Delsarte–Yudin bounds for 45 particles on the sphere S² with the logarithmic repulsion −ln r

N = 45 classical particles lie on the unit sphere in ℝ³, and r is the chord between two. The energy E sums −ln r over all 990 pairs, and E₀ is its minimum.

Bounds are rounded outwards (lower ones down, upper ones up). Gaps come from the printed bounds, and shares of the gap are rounded so that they add up.

With t = x·y = 1 − r²/2, a pair has f(t) = −½ ln(2 − 2t). The zonal polynomials of S² are P₁ = t, P₂ = (3t² − 1)/2, P₃ = (5t³ − 3t)/2, P₄ = (35t⁴ − 30t² + 3)/8, P₅ = (63t⁵ − 70t³ + 15t)/8, P₆ = (231t⁶ − 315t⁴ + 105t² − 5)/16, … By the addition theorem, each structure factor S_k = 1 + (2/45) Σ_pairs P_k(t) is a sum of squares. For h = Σ c_k P_k,
E = 1012.5 c₀ − 22.5 h(1) + Σ_pairs (f − h) + 22.5 Σ_(k≥1) c_k S_k,
so E₀ ≥ 1012.5 c₀ − 22.5 h(1) if h ≤ f and c₁, c₂, … ≥ 0.

Where should h touch f? The uniform moments are ⟨t^j⟩ = 0, 1/3, 0, 1/5, 0, 1/7, 0, 1/9, 0, … If S₁ to S_m vanished, a particle's 44 partners would have Σ t^j = 45⟨t^j⟩ − 1 = −1, 14, −1, 8, −1, 38/7, −1, 4, −1, … up to j = m. Rule m, the Gauss or Radau quadrature for these sums, puts w partners at each root t of a polynomial. As f's derivatives are nonnegative, its Hermite interpolant there is an h ≤ f. Each has c_k ≥ 0, and proves E₀ ≥ 22.5 Σ w f. The last column is the rule's own 1 + Σ w P_(m+1)(t), which no real configuration can make negative. The table skips some m, and its entries are calculated from the unrounded t and w.
m | polynomial | t (w) | f(t) | lower bound | S_(m+1)
1 | 44t + 1 | −0.023 (44) | −0.3578 | −355 | −21
2 | (t + 1)(43t − 13) | −1 (10.98), 0.302 (33.02) | −0.6931, −0.1666 | −295.1 | −23
3 | 41t² + 2t − 13 | −0.588 (21.94), 0.539 (22.06) | −0.5778, 0.04085 | −264.9 | −15
4 | (t + 1)(65t² − 22t − 13) | −1 (4.86), −0.309 (22.45), 0.647 (16.68) | −0.6931, −0.4812, 0.1746 | −253.4 | −16
5 | 60t³ + 5t² − 34t − 1 | −0.781 (12.13), −0.029 (19.43), 0.727 (12.44) | −0.6352, −0.3610, 0.3031 | −246.39 | −12
7 | 203t⁴ + 28t³ − 162t² − 12t + 15 | −0.867 (7.52), −0.366 (14.12), 0.290 (14.21), 0.804 (8.15) | −0.6586, −0.5023, −0.1752, 0.4681 | −241.16 | −9.1
9 | 84t⁵ + 21t⁴ − 84t³ − 14t² + 16t + 1 | −0.912 (4.99), −0.568 (10.11), −0.060 (12.12), 0.455 (10.53), 0.835 (6.26) | −0.6707, −0.5714, −0.3759, −0.04280, 0.5543 | −239.758 | −5.4
10 | (t + 1)(231t⁵ − 21t⁴ − 210t³ + 14t² + 35t − 1) | −1 (1.13), −0.822 (6.5), −0.448 (9.98), 0.028 (11.02), 0.493 (9.47), 0.840 (5.91) | −0.6931, −0.6466, −0.5317, −0.3322, −0.007343, 0.5706 | −239.596 | −2.5
11 | 693t⁶ + 462t⁵ − 735t⁴ − 420t³ + 175t² + 70t − 5 | −0.951 (2.84), −0.741 (6.54), −0.383 (9.36), 0.063 (10.35), 0.504 (9.1), 0.841 (5.82) | −0.6807, −0.6239, −0.5086, −0.3140, 0.003530, 0.5744 | −239.566 | 4.9
At m = 12, the rule has a root outside (−1, 1). Rule 11 has S₁₃ = 10, S₁₄ = −4.2, S₁₅ = −2.1, S₁₆ = 1.6, S₁₇ = −0.73.

For an explicit h of degree 5, round the nodes to −0.8, −0.8, 0, 0, 0.7, 0.7 (doubled where h is tangent). Calculated unrounded and shown to 5 decimals, f's divided differences are
order 0: −0.64047, −0.64047, −0.34657, −0.34657, 0.25541, 0.25541
order 1: 0.27778, 0.36737, 0.5, 0.85998, 1.66667
order 2: 0.11199, 0.16579, 0.51426, 1.15241
order 3: 0.06726, 0.23231, 0.91164
order 4: 0.11004, 0.45289
order 5: 0.22857
h = −0.64047 + 0.27778(t + 0.8) + 0.11199(t + 0.8)² + 0.06726(t + 0.8)²t + 0.11004(t + 0.8)²t² + 0.22857(t + 0.8)²t²(t − 0.7)
= −0.34657 + 0.5t + 0.18762t² + 0.1336t³ + 0.31575t⁴ + 0.22857t⁵
= −0.22088 + 0.67812 P₁ + 0.30551 P₂ + 0.15503 P₃ + 0.07217 P₄ + 0.02902 P₅.
Here f − h = (t + 0.8)²t²(t − 0.7)² f⁽⁶⁾(ξ)/720 ≥ 0, h(1) = 1.01897 and E₀ ≥ −246.6.

Rule 11 violates S₁₄ ≥ 0. Linear programs go further, with h ≤ f proved in interval arithmetic.
degree | k > 11 held at S_k ≈ 0 | nearest shells t (w) with w ≥ 0.01, uncertified | lower bound | next S_k ≤ −0.002 (k ≤ 32) | seconds
14 | 14 | 0.069 (10.18), 0.505 (9.05), 0.842 (5.81) | −239.564 | S₁₅ = −6.3 | 0.07
15 | 14, 15 | 0.092 (9.21), 0.508 (8.89), 0.842 (5.79) | −239.559 | S₁₆ = −5.4 | 0.07
16 | 14, 15, 16 | 0.155 (6.13), 0.513 (8.59), 0.842 (5.77) | −239.5532 | S₁₇ = −5.2 | 0.08
17 | 14, 15, 16, 17 | 0.272 (3.49), 0.523 (7.93), 0.842 (5.74) | −239.5474 | S₁₈ = −4.1 | 0.08
32 | 14, 15, 16, 17, 18, 19, 20, 23, 24, 29, 30, 31 | 0.424 (5.01), 0.557 (4.87), 0.843 (5.68) | −239.5394 | – | 0.2

The best of 1000 numerical descents has, numerically, the point group D3, 8 kinds of site and the Delaunay coordinations 5 (×12), 6 (×33), with t from −1 to 0.864. Its verified energy gives −239.5394 ≤ E₀ ≤ −239.4536. Random positions average −191.22, so the correlation energy (the amount that the upper bound saves) is 48.23. Relative to the correlation energy, the gap is 240% at degree 1, 115% at 2, 53% at 3, 29% at 4, 14% at 5, 3.5% at 7, 0.63% at 9, 0.30% at 10, 0.23% at 11, 0.23% at 14, 0.22% at 15, 0.21% at 16, 0.19% at 17 and 0.18% at 32.

Of the remaining gap of 0.0858, Σ (f − h) supplies 34.4% (all shares are uncertified, and from unrounded values). Here the trial's pairs are assigned to the relaxed optimum's nearest shell in t, for the first 7 of 12:
r | partners, relaxed | partners, trial | share of gap
0.560 | 5.68 | 5.73 | 30.2%
0.941 | 4.87 | 4.53 | 3.5%
1.073 | 5.01 | 5.6 | 0.4%
1.363 | 7.66 | 7.2 | 0.3%
1.499 | 3.87 | 3.73 | under 0.1%
1.679 | 4.38 | 3.6 | under 0.1%
1.712 | 3.28 | 5.2 | under 0.1%
The S_k supply 65.6%, with 23.6% from those that the next table leaves out. Forbidding P_k at degree 32 adds the last column to the relative gap. A 0 means zero within the solvers' tolerance.
k | c_k | relaxed S_k | trial S_k | share of gap | loss
1 | 0.718 | 0 | 0 | 0% | 740%
2 | 0.365 | 0 | 1.1×10⁻⁵ | 0.1% | 203%
7 | 0.0338 | 0 | 0.010 | 9.0% | 5.8%
9 | 0.00883 | 0 | 0.051 | 11.8% | 1.2%
10 | 0.00342 | 0 | 0.0097 | 0.9% | 0.33%
11 | 0.000852 | 0 | 0.84 | 18.9% | 0.040%
12 | 0 | 7.7 | 6.8 | 0% | 0
13 | 0 | 2.9 | 2.0 | 0% | 0
14 | 0.000264 | 0 | 0.19 | 1.3% | 0.029%

No slack term can exceed the gap, so a ground state has every r ≥ 0.31 (by interval bounds on the last f − h; the trial's least is 0.521) and S₁ ≤ 0.0858/(22.5c₁) ≤ 0.0054, or |Σx| ≤ 0.50.